Ground-state phase diagram of the hard-core lattice gas on the checkerboard lattice

The infinite checkerboard lattice consists of the integer points (x, y) with x + y odd, with metric R² = x² + y². Only symmetries that also keep the grid of points with x and y both even count. Each site has an occupation n = 0 or 1, and H = Σ V nᵢnⱼ − Σ μ nᵢ, counting each pair once, with couplings labelled by symmetry class. No two particles may form a pair of class 1, 2, 2′ or 3.

class | R² | example | pairs per site
1 | 2 | (1,0) to (0,1) | 2
2 | 4 | (−1,0) to (1,0) | 1
2′ | 4 | (0,1) to (2,1) | 1
3 | 8 | (−1,0) to (1,2) | 2
4 | 10 | (3,0) to (0,1) | 4
5′ | 16 | (0,1) to (4,1) | 1
6 | 18 | (3,0) to (0,3) | 2

Bound the ground-state energy per site, E₀, for all real V₄, V₅′, V₆ and μ.

With spatial averages θ = ⟨n⟩ and P = ⟨nᵢnⱼ⟩, the energy per site is E = −μθ + 4V₄P₄ + V₅′P₅′ + 2V₆P₆. An inequality that holds in every state of a small cluster can be averaged over all the cluster's symmetry images. That makes it a linear constraint on these moments in any configuration, periodic or not. Below, a, b, c, … are the values on a cluster's sites, in order, and brackets give the classes of their pairs.

On the 4-site cluster a (1,−2), b (1,0), c (0,1), d (4,1) [ab, bc excluded; ac, bd in class 4; cd in 5′; ad in 6], the integer N = a+b+c−d has ⟨N⟩ = 2θ and ⟨N²⟩ = 4θ − 2P₅′ − 2P₆, so N(N−1) ≥ 0 gives L₁ = θ − P₅′ − P₆ ≥ 0.
On the 4-site cluster a (1,0), b (0,1), c (4,1), d (1,2) [ab, ad, bd excluded; ac, cd in 4; bc in 5′], N = a+b−c+d has ⟨N⟩ = 2θ and ⟨N²⟩ = 4θ − 4P₄ − 2P₅′, so N(N−1) ≥ 0 gives L₂ = θ − 2P₄ − P₅′ ≥ 0.
On a (1,0), b (3,0), c (3,2), d (0,3) [ab, ac, bc excluded; ad, cd in 4; bd in 6], N = a+b+c−d has ⟨N⟩ = 2θ and ⟨N²⟩ = 4θ − 4P₄ − 2P₆, so N(N−1) ≥ 0 gives L₃ = θ − 2P₄ − P₆ ≥ 0.
On a (0,−1), b (2,−1), c (−1,0), d (1,0), e (0,1), f (2,1), g (−1,2), k (1,2) [ab, ac, ad, ae, af, bd, be, bf, cd, ce, cg, ck, de, df, dg, dk, ef, eg, ek, fk, gk excluded; ag, ak, bc, bk, cf, fg in 4; bg in 6], N = a+b+c+d+e+f+g+k has ⟨N⟩ = 8θ and ⟨N²⟩ = 8θ + 12P₄ + 2P₆, so (N−1)(N−2) ≥ 0 gives L₄ = 1 − 8θ + 6P₄ + P₆ ≥ 0.
On a (0,−1), b (−1,0), c (1,0), d (−2,1), e (0,1), f (2,1), g (−1,2), k (1,2) [ab, ac, ad, ae, af, bc, bd, be, bg, bk, ce, cf, cg, ck, de, dg, ef, eg, ek, fk, gk excluded; ag, ak, bf, cd, dk, fg in 4; df in 5′], N = a+b+c+d+e+f+g+k has ⟨N⟩ = 8θ and ⟨N²⟩ = 8θ + 12P₄ + 2P₅′, so (N−1)(N−2) ≥ 0 gives L₅ = 1 − 8θ + 6P₄ + P₅′ ≥ 0.
On a (1,−2), b (0,−1), c (2,−1), d (−1,0), e (1,0), f (3,0), g (0,1), k (2,1), l (−1,2), m (1,2), o (3,2), add these lines, whose means follow the arrows:
  l + o − 2(a + b + c + d + e + f + g + k + m) → −16θ
  2(ag + ak + bf + bm + cd + cm + dk + fg) + bl + co − (go + kl) → 16P₄
  2am → 2P₅′
  −(bo + cl) → −2P₆
  2df − 2lo → 0, in a further class 5, with R² = 16
Over 40 allowed states the least sum is −2, so L₆ = 1 − 8θ + 8P₄ + P₅′ − P₆ ≥ 0.
On a (−1,−2), b (1,−2), c (3,−2), d (0,−1), e (2,−1), f (−1,0), g (1,0), k (3,0), l (0,1), m (2,1), o (−1,2), p (1,2), r (3,2), add:
  a + c + o + r − 4(b + d + e + f + g + k + l + m + p) → −32θ
  4(bl + bm + dk + dp + ef + ep + fm + kl) + ae + al + cd + cm + do + er + lr + mo → 40P₄
  4bp − 2(ao + cr) → 0, in class 5′
  −(am + cl + dr + eo) → −4P₆
  4fk − 2(ac + or) → 0, in class 5
Over 83 allowed states the least sum is −4, so L₇ = 1 − 8θ + 10P₄ − P₆ ≥ 0.

These, with the obvious P₄ ≥ 0, P₅′ ≥ 0 and P₆ ≥ 0, enclose a polytope with 7 vertices. As E is linear, its least value at a vertex bounds E₀ from below.

vertex | k with Lₖ = 0 | θ | P₄ | P₅′ | P₆ | E
I | 1, 2, 3 | 0 | 0 | 0 | 0 | 0
II | 1, 2, 4, 7 | 1/8 | 0 | 1/8 | 0 | (V₅′ − μ)/8
III | 4, 5, 6, 7 | 1/8 | 0 | 0 | 0 | −μ/8
IV | 2, 3, 4, 5 | 1/5 | 1/10 | 0 | 0 | (2V₄ − μ)/5
V | 1, 2, 3, 4, 5, 6, 7 | 1/6 | 1/24 | 1/12 | 1/12 | (2V₄ + V₅′ + 2V₆ − 2μ)/12
VI | 1, 3, 6, 7 | 1/9 | 0 | 0 | 1/9 | (2V₆ − μ)/9
VII | 3, 5, 6 | 2/13 | 1/26 | 0 | 1/13 | (2V₄ + 2V₆ − 2μ)/13

Periodic structures realize these:
I: the empty lattice.
II: particles only at (1,0), with periods (4,0), (0,4) (8-site 2×2 cell).
III: particles only where 2x + y ≡ 0 mod 8 (8-site cell).
IV: particles only where 2x − y ≡ 0 mod 5 (10-site √5×√5 cell).
V: particles only where 3x + y ≡ 1 mod 12 (12-site cell).
VI: particles only at (0,1), (3,4), with periods (6,0), (0,6) (18-site 3×3 cell).
VII: particles only where 3x + 2y ≡ 0, 3, 15, 18 mod 26 (26-site √13×√13 cell).

As all 7 are realized, the bound is always exact. A realized vertex is a ground state wherever no adjacent vertex (in brackets) is lower, for example:
V: 2μ ≥ 2V₄ + V₅′ + 2V₆ (I), V₅′ + μ ≥ 4V₄ + 4V₆ (II), μ ≥ 4V₄ + 2V₅′ + 4V₆ (III), 14V₄ ≥ 5V₅′ + 10V₆ + 2μ (IV), 2V₆ + 2μ ≥ 6V₄ + 3V₅′ (VI), 2μ ≥ 2V₄ + 13V₅′ + 2V₆ (VII).
VI: μ ≥ 2V₆ (I), 9V₅′ ≥ 16V₆ + μ (II), 16V₆ + μ ≤ 0 (III), 6V₄ + 3V₅′ ≥ 2V₆ + 2μ (V), 18V₄ ≥ 8V₆ + 5μ (VII).
VII: 3μ ≥ 16V₄ + 16V₆ (III), 16V₄ ≥ 10V₆ + 3μ (IV), 2V₄ + 13V₅′ + 2V₆ ≥ 2μ (V), 8V₆ + 5μ ≥ 18V₄ (VI).

The last table starts from the box in which each moment has its own range, and admits the Lₖ by cluster size. It counts the region's vertices and those that a structure realizes. The searches whose results were kept took 0.2 s, with candidate clusters and inequalities already listed.

inequalities | vertices | realized | relative volume
none | 16 | 1 | 73400
up to 4 sites | 6 | 1 | 2290
up to 8 sites | 7 | 5 | 1.06
up to 11 sites | 8 | 7 | 1.02
up to 13 sites | 7 | 7 | 1.00